Intermediate Hamiltonians for the cut-off Coulomb potential

In the continuum in three dimensions, H = −½∇² + V(r) in atomic units, with V(r) = −1/(r + 0.25). Bound the lowest level E with ℓ = 0 and with ℓ = 1, by splitting off a solvable Coulomb Hamiltonian H₀ and projecting the rest on N functions. Errors, in brackets, are relative to the binding energy.

Bounds are rounded outwards (lower ones down, upper ones up), and the Sturmians' κ and Z in the safe direction. Errors come from the printed numbers.

Write H = H₀ + W with W > 0. By Cauchy–Schwarz, W ≥ Σ|i⟩(B⁻¹)ᵢⱼ⟨j| for any N functions, where Bᵢⱼ = ⟨i|1/W|j⟩. Bazley takes H₀'s lowest eigenstates, so the levels are bounded below by those of an N×N matrix, but capped at the first level of H₀ that is left out. Ritz's upper bound uses ⟨i|W|j⟩ in place of B⁻¹. Integrals and eigenvalues are enclosed in interval arithmetic, and errors are measured from the middle of a validated node count's interval. The tables give that matrix's lowest eigenvalue, the cap, and the resulting bounds.

For ℓ = 0, −0.31066767 < E < −0.31066766, and the next level is between −0.09687 and −0.09686. The base potential −1/r leaves W = 1/(r(1 + 4r)), with 1/W = r + 4r². H₀'s levels begin −0.5, −1/8 and −1/18, and its first two reduced radial functions are r e^(−r) and (1 − r/2)r e^(−r/2). In the first, ⟨1/W⟩ = 27/2 = 13.5, whose inverse 0.0740741 replaces ⟨W⟩ ≈ 0.269272. For N = 2, with normalized functions, B ≈ [[13.50000, −12.47767], [−12.47767, 174.0000]] and B⁻¹ ≈ [[0.0793322, 0.00568897], [0.00568897, 0.00615509]].
N | matrix's lowest | cap | lower | Ritz | lower, next level
1 | −0.4259 | −1/8 | −0.426 (37%) | −0.230 (26%) | −0.1250 (29%)
2 | −0.4208 | −1/18 | −0.421 (36%) | −0.265 (15%) | −0.1188 (23%)
3 | −0.4193 | −1/32 | −0.420 (35%) | −0.270 (13%) | −0.1180 (22%)
4 | −0.4187 | −0.02 | −0.419 (35%) | −0.271 (13%) | −0.1176 (21%)
6 | −0.4182 | −1/98 | −0.419 (35%) | −0.273 (12%) | −0.1174 (21%)

The deeper base −5.6/r, tuned for N = 6, has the levels −15.68, −3.92 and −392/225. In its lowest state, ⟨1/W⟩ ≈ 0.0531166, whose inverse 18.8265 replaces ⟨W⟩ ≈ 29.2707. For N = 2, with normalized functions, B ≈ [[0.0531166, −0.0209307], [−0.0209307, 0.224085]] and B⁻¹ ≈ [[19.5459, 1.82569], [1.82569, 4.63312]].
N | matrix's lowest | cap | lower | Ritz | lower, next level
1 | 3.147 | −3.92 | −3.92 (1160%) | 13.6 (4480%) | −3.92 (3950%)
2 | −0.1226 | −392/225 | −1.75 (463%) | 0.088 (128%) | −1.75 (1710%)
3 | −0.31772 | −0.98 | −0.980 (215%) | −0.283 (8.9%) | −0.980 (912%)
4 | −0.3253 | −0.6272 | −0.628 (102%) | −0.3021 (2.8%) | −0.628 (548%)
6 | −0.3253 | −0.32 | −0.326 (4.9%) | −0.3024 (2.7%) | −0.320 (230%)
The cap sets the lower bound on E at N = 1, 2, 3 and 4.

Bound Coulomb states are not complete, but the Sturmians Sₙ, which are r e^(−κr) times Laguerre polynomials orthonormal in the weight 1/r, are. With a base −Z/r, they make H₀ + ½κ² diagonal, with entries κ(n + 1) − Z for n = 0, 1, …. Projecting W on Sₙ/r then proves E ≥ −½κ² if that diagonal plus B⁻¹ is positive, and no omitted entry is negative. Any Z ≥ 1 keeps W positive, and Z is taken about as large as the omitted entries allow. The Ritz column uses its own κ, at which −½κ² is its result. For N = 1, κ = 0.7905 and Z = 1.58 give the entries −0.7895 and 0.001, and B⁻¹ ≈ 0.789551 lifts the first to 0.000051. For N = 2, κ = 0.7887 and Z = 2.3 give the entries −1.5113, −0.7226 and 0.0661. Then B ≈ [[0.65867965, −0.045884253], [−0.045884253, 0.68170384]], and the sum [[0.0140406, 0.102668], [0.102668, 0.751223]] has determinant 6.9×10⁻⁶.
N | κ | Z | lower | Sturmian Ritz | time
1 | 0.7905 | 1.58 | −0.3125 (0.59%) | −0.298 (4.1%) | 60 ms
2 | 0.7887 | 2.3 | −0.31103 (0.12%) | −0.3092 (0.47%) | 0.2 s
3 | 0.78836 | 3.1 | −0.310756 (0.028%) | −0.31028 (0.12%) | 0.4 s
4 | 0.788286 | 3.9 | −0.310698 (0.0098%) | −0.31052 (0.048%) | 0.5 s
6 | 0.788255 | 5.5 | −0.3106730 (0.0017%) | −0.310639 (0.0092%) | 0.9 s
From below, one Sturmian beats the best result with six bound states.

For ℓ = 1, −0.108684101 < E < −0.108684100, and the next level is between −0.05055 and −0.05054. With the base −1/r, H₀'s levels begin −1/8, −1/18 and −1/32, and its first two reduced radial functions are r²e^(−r/2) and (1 − r/6)r²e^(−r/3). In the first, ⟨1/W⟩ = 125, whose inverse 0.00800000 replaces ⟨W⟩ ≈ 0.0186620. For N = 2, with normalized functions, B ≈ [[125.000, −103.691], [−103.691, 732.500]] and B⁻¹ ≈ [[0.00906440, 0.00128313], [0.00128313, 0.00154683]].
N | matrix's lowest | cap | lower | Ritz | lower, next level
1 | −0.11700 | −1/18 | −0.1170 (7.7%) | −0.1063 (2.2%) | −0.0556 (10%)
2 | −0.11596 | −1/32 | −0.1160 (6.7%) | −0.1073 (1.3%) | −0.0540 (6.8%)
3 | −0.11559 | −0.02 | −0.1156 (6.4%) | −0.1075 (1.1%) | −0.0537 (6.2%)
4 | −0.11542 | −1/72 | −0.1155 (6.3%) | −0.1076 (1.0%) | −0.0536 (6.0%)
6 | −0.11526 | −1/128 | −0.1153 (6.1%) | −0.1076 (1.0%) | −0.0535 (5.8%)

The deeper base −3.7/r, tuned for N = 6, has the levels −1.71125, −1369/1800 and −0.4278125. In its lowest state, ⟨1/W⟩ ≈ 0.474070, whose inverse 2.10939 replaces ⟨W⟩ ≈ 2.70189. For N = 2, with normalized functions, B ≈ [[0.4740701, −0.1755688], [−0.1755688, 1.220877]] and B⁻¹ ≈ [[2.22805, 0.320406], [0.320406, 0.865160]].
N | matrix's lowest | cap | lower | Ritz | lower, next level
1 | 0.3981 | −1369/1800 | −0.761 (600%) | 1.00 (1020%) | −0.761 (1410%)
2 | −0.0703 | −0.4278125 | −0.428 (294%) | −0.048 (56%) | −0.428 (747%)
3 | −0.10713 | −0.2738 | −0.274 (152%) | −0.1055 (2.9%) | −0.274 (442%)
4 | −0.108790 | −1369/7200 | −0.191 (76%) | −0.10853 (0.14%) | −0.191 (278%)
6 | −0.108799 | −0.106953 | −0.10880 (0.11%) | −0.10855 (0.12%) | −0.1070 (112%)
The cap sets the lower bound on E at N = 1, 2, 3 and 4.

With Sturmians, the entries are κ(n + 2) − Z. For N = 1, κ = 0.46646 and Z = 1.39 give the entries −0.45708 and 0.00938, and B⁻¹ ≈ 0.4570813 lifts the first to 1.3×10⁻⁶. For N = 2, κ = 0.466265 and Z = 1.86 give the entries −0.92747, −0.461205 and 0.00506. Then B ≈ [[1.0770372, −0.035519011], [−0.035519011, 1.0827980]], and the sum [[0.00200854, 0.0304897], [0.0304897, 0.463328]] has determinant 9.9×10⁻⁷.
N | κ | Z | lower | Sturmian Ritz | time
1 | 0.46646 | 1.39 | −0.10880 (0.11%) | −0.10811 (0.53%) | 0.1 s
2 | 0.466265 | 1.86 | −0.108702 (0.016%) | −0.108601 (0.076%) | 0.2 s
3 | 0.466239 | 2.3 | −0.1086895 (0.0050%) | −0.108661 (0.021%) | 0.3 s
4 | 0.4662324 | 2.7 | −0.1086864 (0.0021%) | −0.1086758 (0.0076%) | 0.6 s
6 | 0.46622844 | 3.7 | −0.10868448 (0.00035%) | −0.1086823 (0.0017%) | 0.9 s
From below, two Sturmians beat the best result with six bound states.